The low levels of an electron and 9 charges in a centred cube

Centre 1 (charge 8) is at the origin; centres 2–9 (charge −0.5) are 2.5 from the origin along (±1,±1,±1). They are held fixed. An electron in ℝ³, at distances r₁, …, r₉ from them, has H = −½Δ − 8/r₁ + 0.5/r₂ + … + 0.5/r₉ in atomic units. Which levels lie below −1.125, and in what order?

Bounds are rounded outwards (lower ones down, upper ones up). Gaps come from the printed bounds.

The point group Oh makes the sites within {2–9} equivalent. Its 10 symmetry sectors are named here by a function that belongs to each, about the centroid, (s) being the invariant one; (x²−y²) is 2-fold, and (x,y,z) and (xy) are 3-fold. The second level of (s) is called 2(s). One s orbital on each of the 9 sites spans 2×(s), (x,y,z), (xy) and (xyz).

Charge 8 alone has shells at −32, −8 and −32/9, and the others add 1.60 at its site. First-order perturbation theory within each shell is uncertified, and its states, described in brackets, needn't resemble the true ones. Matched to each sector's levels by rank, it puts 1(s) (1s) near −30.40, 2(s) (2s) near −6.400, 1(x,y,z) (2p) near −6.400, 1(x²−y²) (3d) near −1.983, 3(s) (3s) near −1.970, 2(x,y,z) (3p) near −1.965 and 1(xy) (3d) near −1.943.

By Birman–Schwinger, the levels below −(1.5)²/2 are as many as the eigenvalues above 1.5 of Σ ZᵢPᵢₙ/n, where Zᵢ is site i's charge and Pᵢₙ projects on its shell n of Sturmians (hydrogen orbitals with exponent 1.5) in the inner product of −½Δ + 1.125. Past shell N, 0 ≤ 1/n ≤ 1/(N+1). The count is largest with 1/(N+1) for the charge 8 and 0 for the negative ones, and smallest the other way round. The larger count is finite once 8/(N+1) < 1.5, from N = 5 on. Interval arithmetic gives these numbers of levels in each sector, and of states in all:
N | (s) | (x,y,z) | (xy) | (x²−y²) | others | states | time
2 | ≥2 | ≥1 | ≥0 | ≥0 | ≥0 | ≥5 | 8 ms
3 | ≥2 | ≥1 | ≥0 | ≥1 | ≥0 | ≥7 | 10 ms
4 | ≥3 | ≥2 | ≥1 | ≥1 | ≥0 | ≥14 | 20 ms
6 | 3 | 2–3 | 1 | 1 | 0 | 14–17 | 60 ms
8 | 3 | 2 | 1 | 1 | 0 | 14 | 0.1 s
So exactly 14 states, not counting spin, lie below −1.125.

Moving the exponent from 1.5 until a count changes encloses each level E.
level | N=4 (0.1 s) | N=8 (0.2 s) | N=14 (5.7 s) | functions | last gap/(−E)
1(s) | [−32.1, −25.9] | [−32.0, −28.5] | [−31.4, −29.7] | 271 | 6%
2(s) | [−7.86, −4.95] | [−6.69, −5.74] | [−6.64, −6.09] | 271 | 9%
3(s) | [−2.74, −1.21] | [−2.19, −1.59] | [−2.06, −1.77] | 271 | 16%
1(x,y,z) | [−7.96, −5.06] | [−7.27, −6.03] | [−6.64, −6.31] | 644 | 5%
2(x,y,z) | [−2.83, −1.21] | [−2.29, −1.65] | [−2.18, −1.85] | 644 | 18%
1(xy) | [−3.22, −1.36] | [−2.44, −1.81] | [−2.05, −1.92] | 628 | 7%
1(x²−y²) | [−3.20, −1.46] | [−2.46, −1.87] | [−2.08, −1.96] | 389 | 6%
Of 17 pairs of levels in different sectors, these columns order 10, 10 and 10. N = 14 proves 1(s) < (2(s), 1(x,y,z), overlapping) < (2(x,y,z), 1(x²−y²), 3(s), 1(xy), not fully ordered).

The counts are also what Lehmann's method needs. If (H−λ)(H+1.125) is negative on the span of m independent trial functions of a sector, the top m of its counted levels lie above λ. With Ritz's upper bounds, even-tempered s, p, d and f Gaussians of that symmetry give
1(s) in [−30.4018, −30.3999], 2(s) in [−6.4018, −6.3998] and 3(s) in [−1.9819, −1.9775] (100 functions, 28 s);
1(x,y,z) in [−6.40075, −6.39991] and 2(x,y,z) in [−1.9741, −1.9709] (126 functions, 129 s);
1(xy) in [−1.9528, −1.9448] (116 functions, 110 s);
1(x²−y²) in [−1.9931, −1.9852] (50 functions, 61 s).
Taking the better of each pair of bounds, 1(s) < (2(s), 1(x,y,z), overlapping) < 1(x²−y²) < 3(s) < 2(x,y,z) < 1(xy).

Among the pairs of levels in different sectors that the first-order estimate orders, these bounds confirm 16 and reverse none.

With all lengths times 1.5, N = 14 gives 1(s) in [−32.0, −29.9], 2(s) in [−7.11, −6.56], 1(x,y,z) in [−7.36, −6.75], 1(x²−y²) in [−2.68, −2.44], 3(s) in [−2.58, −2.27], 2(x,y,z) in [−2.69, −2.32] and 1(xy) in [−2.67, −2.43]. These enclosures don't show that any pair changes order.